Temple's bound for an excited level of He₃H₂⁷⁺ as a piece of the face-centred cubic lattice

Nuclei 1–5, of charges 2, 2, 1, 2, 1, are fixed at (0,0,0), (0,0,2), (1,0,1), (1,2,1) and (2,1,1), in units of 2/√2. An electron in ℝ³, at distances r₁, …, r₅ from them, has H = −½Δ − 2/r₁ − 2/r₂ − 1/r₃ − 2/r₄ − 1/r₅ in atomic units. We enclose the lowest level E that transforms like z under Cs, about the centroid, from a trial function's mean ⟨H⟩ and variance σ².

Bounds are rounded outwards (lower ones down, upper ones up), and gaps come from the printed numbers. Each basis's ⟨H⟩ and Eckart's numerator are rounded up, and ρ and Eckart's denominator down.

The point group Cs makes the sites within {1,2} equivalent. The distances, which the sums use unrounded, are
site | to 1 | to 2 | to 3 | to 4 | to 5 | others' charge/distance, summed
1 | 0 | 2.83 | 2 | 3.46 | 3.46 | 2.07
3 | 2 | 2 | 0 | 2.83 | 2 | 3.21
4 | 3.46 | 3.46 | 2.83 | 0 | 2 | 2.01
5 | 3.46 | 3.46 | 2 | 2 | 0 | 2.65

All trial functions below have E's symmetry. If ρ is at most the next level of that symmetry, then ⟨(H−E)(H−ρ)⟩ ≥ 0, so E ≥ ⟨H⟩ − σ²/(ρ − ⟨H⟩) once ⟨H⟩ < ρ. Birman–Schwinger with N Sturmian shells on each of the 5 sites and a bounded tail certifies these floors under the first three such levels:
N | lowest | second | third | time
2 | −8.00 | −4.53 | −4.51 | 20 ms
4 | −5.18 | −2.84 | −2.58 | 20 ms
6 | −4.39 | −2.64 | −2.29 | 70 ms
8 | −4.19 | −2.60 | −2.26 | 0.2 s
11 | −4.100 | −2.581 | −2.246 | 2.7 s
So take ρ = −2.59.

As a first trial function u, add up
3e^(−0.4rᵢ²) + 10e^(−2rᵢ²) + 7e^(−12rᵢ²) for i = 1, and its negative for i = 2.
With T = −½Δ and V = T − H, normalized u has ⟨T⟩ = 2.04, ⟨V⟩ = 6.01, ‖Tu‖² = 13.68, 2⟨Tu,Vu⟩ = 44.48 and ⟨V²⟩ = 50.32. So ⟨H⟩ is in [−3.98, −3.97] and σ² = ‖Hu‖² − ⟨H⟩² ≈ 13.68 − 44.48 + 50.32 − 15.78, from unrounded integrals, is at most 3.76, which gives E ≥ −3.98 − 3.76/1.38 ≥ −6.71.

Now give each site Gaussians with exponents 0.04×2.5ʲ, j = 0–32 for s, 0–16 for p, 0–7 for d and 2–5 for f, and keep their combinations of that symmetry; the interval integrals take 9.1 s. Temple uses the Ritz vector, and Lehmann's bound is Temple's maximized over the basis, which grows in j or in angular momentum, whichever gives the smaller σ². The split is the percentage of σ² within 0.06 of a site, from 0.06 to 0.6, and beyond 0.6 (uncertified).
basis | size | ⟨H⟩ | σ² ≤ | split | Temple | Lehmann | its gap/(−E)
s, j≤4 | 5 | −3.819 | 4.64 | 39/52/9 | −7.60 | −6.24 | 60%
s, j≤7 | 8 | −4.005 | 3.20 | 86/12/2 | −6.27 | −5.45 | 36%
s, j≤11 | 12 | −4.010 | 0.685 | 90/2/8 | −4.50 | −4.44 | 11%
s, j≤16 | 17 | −4.0105 | 0.130 | 50/8/42 | −4.103 | −4.100 | 2.2%
sp, j≤16 | 119 | −4.0379 | 0.0696 | 90/1/9 | −4.086 | −4.085 | 1.2%
sp, j≤21 | 124 | −4.03791 | 0.0131 | 50/4/46 | −4.0470 | −4.0462 | 0.21%
spd, j≤21 | 212 | −4.03937 | 0.00684 | 94/<1/6 | −4.0441 | −4.0440 | 0.11%
spd, j≤26 | 217 | −4.039378 | 0.00108 | 61/3/36 | −4.04013 | −4.04008 | 0.017%
spd, j≤32 | 223 | −4.039378 | 0.000474 | 11/8/81 | −4.03971 | −4.03967 | 0.0072%
spdf, j≤32 | 287 | −4.0394319 | 9.55×10⁻⁵ | 46/10/44 | −4.039498 | −4.039494 | 0.0015%
In the last row Temple's bound is 9.55×10⁻⁵/1.45 ≈ 6.6×10⁻⁵ under ⟨H⟩, and beats the Sturmian floor −4.100.

Raising the top exponent from 9.1×10⁶ to 8.9×10⁸ divides σ² by 6.3 and lifts Temple's bound by 0.0040, while the unrounded ⟨H⟩ moves by less than 10⁻⁹.

Leaving out some of the 287 functions moves the two unrounded bounds as follows:
left out | ⟨H⟩ rises by | Lehmann falls by
j>11 | 2.4×10⁻⁵ | 0.16
exponents up to 0.1 | 1.6×10⁻⁷ | 6.8×10⁻⁷
p | 0.0028 | 0.0066
d | 0.0010 | 0.0018
f | 5.3×10⁻⁵ | 0.00017
those on {1,2} | 0.54 | 0.63
those on {3} | 0.00014 | 0.00065
those on {4} | 1.7×10⁻⁵ | 2.0×10⁻⁵
those on {5} | 1.6×10⁻⁶ | 4.9×10⁻⁶

The second level's floor from N = 2, −4.53, is under E itself and can't serve as ρ. With ρ = −2.84 from N = 4, Temple's last gap would be 8.0×10⁻⁵ in place of 6.6×10⁻⁵. Lehmann's method with two levels under ρ = −2.25 gives E ≥ −4.039482. Its floor for the second level of this symmetry, with the second Ritz value, puts that level in [−2.5733, −2.5714], which is [1.4661, 1.4681] above E. By Eckart's inequality, at most (⟨H⟩ − E)/(ρ − E) ≤ 5.1×10⁻⁵/1.44 ≤ 3.6×10⁻⁵ of the last Ritz vector's squared norm lies outside the true state. Altogether −4.039482 ≤ E ≤ −4.0394319.